Three charged spinless bosons on a sphere around a monopole

Three charged spinless bosons move on a continuous sphere of radius R = 1 bohr, pierced evenly by five flux quanta (all Landau levels, no Zeeman term). In units of R and ħ²/mR², and with kinetic momenta π, H = Σ½πᵢ² + ΣV over three pairs, with V = 1/r along the chord r. E is the lowest level with L = 9/2.

Bounds are rounded outwards (lower ones down, upper ones up). Gaps come from the printed numbers.

Shells l = 5/2, 7/2, 9/2, 11/2, … have energies 1.25, 4.75, 9.25, 14.75, … This symmetry first occurs in the configuration (5/2)³, and has 1, 3, 3, 3, 2, 6, 3, … multiplets at kinetic energies 3.75, 7.25, 10.75, 11.75, 14.25, 15.25, 17.25, … So r ≤ 2 gives E ≥ 3.75 + 3 × 0.5 = 5.25.

In Legendre polynomials 1/r = ΣPₖ and r = 4/3 − (4/5)P₁ − (4/21)P₂ − (4/45)P₃ − (4/77)P₄ − … By exchange symmetry and angular momentum J, that state and the first of some other symmetries have these numbers of pairs.
pair | J | ⟨1/r⟩ = ⟨P₀⟩ + ⟨P₁⟩ + … | ⟨r⟩ | L = 9/2 | L = 7/2 | L = 11/2 | L = 5/2
(5/2)², symmetric | 1 | 1 − 31/49 + 23/98 − 11/294 − 1/294 + … = 130/231 | 1800/1001 | 0 | 9/7 | 0 | 66/35
(5/2)², symmetric | 3 | 1 − 11/49 − 29/196 + 79/1764 + 19/1764 + … = 1105/1617 | 1.5366 | 13/6 | 2/3 | 14/9 | 11/90
(5/2)², symmetric | 5 | 1 + 25/49 + 25/196 + 25/1764 + 1/1764 + … = 4199/2541 | 0.89959 | 5/6 | 22/21 | 13/9 | 125/126
For L = 9/2, first order is 3.75 + 1 × (1.4806 + 1.3771), so E ≤ 6.608. Bazley's V ≥ Π(ΠV⁻¹Π)⁻¹Π, with Π projecting on this configuration, puts 1/⟨r⟩ for ⟨1/r⟩, giving 3.75 + 1 × (1.4100 + 0.9263) ≈ 6.086. The untouched levels start at 7.25, so E ≥ 6.086.

Projecting V + c on all products under a kinetic cut leaves the others above cut − 3c. For example 1/(V + 15.1) ≈ 0.0623 − 0.00330P₁ − 0.00289P₂ − 0.00259P₃ − … Against Rayleigh–Ritz there, relative to the Coulomb shift 2.64:
cut | multiplets | c | lower | upper | gap | time
10.75 | 4 | 1.4 | 6.281 | 6.427 | 5.5% | 20 ms
14.25 | 10 | 2.6 | 6.321 | 6.408 | 3.3% | 30 ms
18.75 | 21 | 4.1 | 6.337 | 6.398 | 2.3% | 60 ms
25.25 | 44 | 6.2 | 6.348 | 6.393 | 1.7% | 0.11 s
35.25 | 92 | 9.6 | 6.357 | 6.388 | 1.2% | 0.35 s
51.75 | 198 | 15.1 | 6.364 | 6.386 | 0.83% | 2.0 s
At the last cut c = 0 would give 6.341. Altogether 6.364 ≤ E ≤ 6.386. In the trial state's main configurations, the projected (and trial) state has weight 0.963 (0.959) in (5/2)³, 0.034 (0.038) in (5/2)²(7/2) and 0.002 (0.002) in (5/2)(7/2)², and its pairs average P₁ ≈ −0.080 (−0.082), P₂ ≈ −0.113 (−0.117) and P₃ ≈ 0.022 (0.021).

The same method encloses those other symmetries' lowest levels.
symmetry | first in | first order | lowest level | against E
L = 7/2 | (5/2)³ | 3.75 + 1 × (0.7236 + 0.4556 + 1.7312) ≈ 6.660 | [6.394, 6.432] | 0.008 to 0.068 above
L = 11/2 | (5/2)³ | 3.75 + 1 × (1.0630 + 2.3869) ≈ 7.200 | [6.853, 6.910] | 0.467 to 0.546 above
L = 5/2 | (5/2)³ | 3.75 + 1 × (1.0612 + 0.0835 + 1.6394) ≈ 6.534 | [6.274, 6.309] | 0.055 to 0.112 below